Lowest level of a polyomino of 13 squares with repulsive and attractive walls

· · · · A ·
· · · · B ·
· · C D E ·
· F G H I J
K L M · · ·

In the union of these 13 unit squares, a particle has the energy ∫|∇ψ|² + ∮αψ², so that ∂ψ/∂n + αψ = 0 on the boundary. Here α = −0.5 along the bottom of HIJ, the left of AB and the right of J; and α = 0.5 on every other wall. Bound the lowest eigenvalue λ, in the continuum, and decide its sign. Where is the coarse lower bound's slack?

Bounds are rounded outwards (lower ones down, upper ones up). Gaps come from the printed numbers.

A constant ψ gives λ ≤ (0.5×16 − 0.5×6)/13 = 5/13. Along a straight run of squares, the energy per unit probability is at least the lowest level of an interval with the same length and end coefficients.

direction | runs | length | α at the ends | level ≥
along x | A, B | 1 | −0.5, 0.5 | −0.25
along x | CDE, KLM | 3 | 0.5, 0.5 | 0.264
along x | FGHIJ | 5 | −0.5, 0.5 | −0.25
along y | ABEI | 4 | −0.5, 0.5 | −0.25
along y | CGM | 3 | 0.5, 0.5 | 0.264
along y | DH | 2 | −0.5, 0.5 | −0.25
along y | FL | 2 | 0.5, 0.5 | 0.426
along y | J | 1 | −0.5, 0.5 | −0.25
along y | K | 1 | 0.5, 0.5 | 0.921

No square's two runs are cheaper than A's, so slicing gives λ ≥ −0.5.

From above, try a piecewise bilinear ψ with these corner values:

 ·  ·  ·  ·  1  1  ·
 ·  ·  ·  ·  2  1  ·
 ·  ·  1  1  2  2  ·
 ·  0  1  2  4  6 12
 0  0  1  2  6 12 20
 0  0  1  0  ·  ·  ·

Summed over A to M, ∫|∇ψ|² = (4 + 4 + 4 + 28 + 64 + 6 + 6 + 64 + 208 + 592 + 0 + 6 + 10)/6 = 166 and ∫ψ² = (58 + 112 + 58 + 196 + 472 + 12 + 84 + 472 + 1864 + 5920 + 0 + 12 + 40)/36 = 775/3. The integral of ψ² is 1891/3 where α = −0.5 and 337/3 where α = 0.5. So λ ≤ −9/25 ≤ −0.3600.

Hersch's method gives each shared edge its own number p, and adds p∫ψ² over that edge to the energy on one side and −p∫ψ² on the other, which changes nothing in total. Each square then separates into intervals with these Robin coefficients at their ends (α at walls), and λ is at least the lowest square's level. The table gives each interval's two coefficients and its ground state, with rounded constants and coordinates measured within the square, and adds up the exact levels, each rounded down.

square | x ends: ground state | y ends: ground state | level ≥
A | (−0.5, 0.5): exp(−0.5x) | (−0.44, 0.5): sinh(0.396(1−y) + 1.1) | −0.250 − 0.157 = −0.407
B | (−0.5, 0.5): exp(−0.5x) | (−0.42, 0.44): sinh(0.405(1−y) + 1.6) | −0.250 − 0.164 = −0.414
C | (0.5, −0.66): cosh(0.719x + 0.86) | (−0.26, 0.5): sin(0.319(1−y) + 0.57) | −0.517 + 0.101 = −0.416
D | (0.66, −0.51): sinh(0.422x + 0.76) | (−0.49, 0.5): sinh(0.484(1−y) + 2.1) | −0.178 − 0.235 = −0.413
E | (0.51, 0.5): cos(0.965x − 0.49) | (−1.05, 0.42): cosh(1.15(1−y) + 0.38) | 0.930 − 1.328 = −0.398
F | (0.5, −0.99): cosh(1.08x + 0.50) | (0.31, 0.5): cos(0.867y − 0.34) | −1.162 + 0.751 = −0.411
G | (0.99, −1.22): cosh(1.24x + 1.1) | (1.15, 0.26): cos(1.06y − 0.82) | −1.546 + 1.131 = −0.415
H | (1.22, −0.63): sinh(0.387x + 0.33) | (−0.5, 0.49): cosh(0.506(1−y) + 2.1) | −0.150 − 0.256 = −0.406
I | (0.63, −0.65): cosh(0.657x + 1.9) | (−0.5, 1.05): sin(0.145(1−y) + 0.14) | −0.433 + 0.021 = −0.412
J | (0.65, −0.5): sinh(0.408x + 0.74) | (−0.5, 0.5): exp(−0.5y) | −0.167 − 0.250 = −0.417
K | (0.5, −1.06): cosh(1.15x + 0.47) | (0.5, 0.5): cos(0.960y − 0.48) | −1.317 + 0.921 = −0.396
L | (1.06, −0.75): sinh(0.664x + 0.74) | (0.5, −0.31): sin(0.181y + 0.35) | −0.441 + 0.032 = −0.409
M | (0.75, 0.5): cos(1.06x − 0.62) | (0.5, −1.15): cosh(1.24y + 0.43) | 1.119 − 1.527 = −0.408

Hence λ ≥ −0.417, set by J. Subdividing tightens this. Each row below uses the optimal p on its grid for the lower bound, and Rayleigh–Ritz with piecewise biquadratic functions for the upper one. The best trial state's kinetic energy is 0.667. Graded parts grow as 1:3:5:… from both ends.

parts per side | numbers p | functions | lower | upper | gap/kinetic energy | time
1 | 15 | 75 | −0.415 | −0.394 | 3.1% | 6 ms
2 equal | 82 | 253 | −0.4066 | −0.3977 | 1.3% | 10 ms
4 graded | 372 | 921 | −0.4018 | −0.3992 | 0.39% | 30 ms
8 graded | 1576 | 3505 | −0.40022 | −0.39954 | 0.10% | 0.1 s
16 graded | 6480 | 13665 | −0.39977 | −0.39959 | 0.027% | 0.5 s

The attraction pulls λ below zero, which the bilinear trial state is the first to prove.

With undivided squares, the best p makes all 13 levels equal, and their Lagrange multipliers act as probabilities. On the best trial state the 13 inequalities have a total slack of −0.39959 − (−0.415) ≈ 0.015. The shares, uncertified, are:

square | multiplier | trial probability | slack
J | 66.7% | 66.5% | 16.4%
I | 19.7% | 19.7% | 13.9%
H | 5.0% | 5.0% | 10.2%
E | 3.6% | 3.9% | 39.8%
D | 1.9% | 1.8% | 1.2%
B | 1.1% | 1.1% | 3.4%
G | 0.7% | 0.7% | 6.9%
C | 0.6% | 0.5% | 0.6%
M | 0.1% | 0.2% | 7.3%
the other four together | 0.6% | 0.6% | 0.3%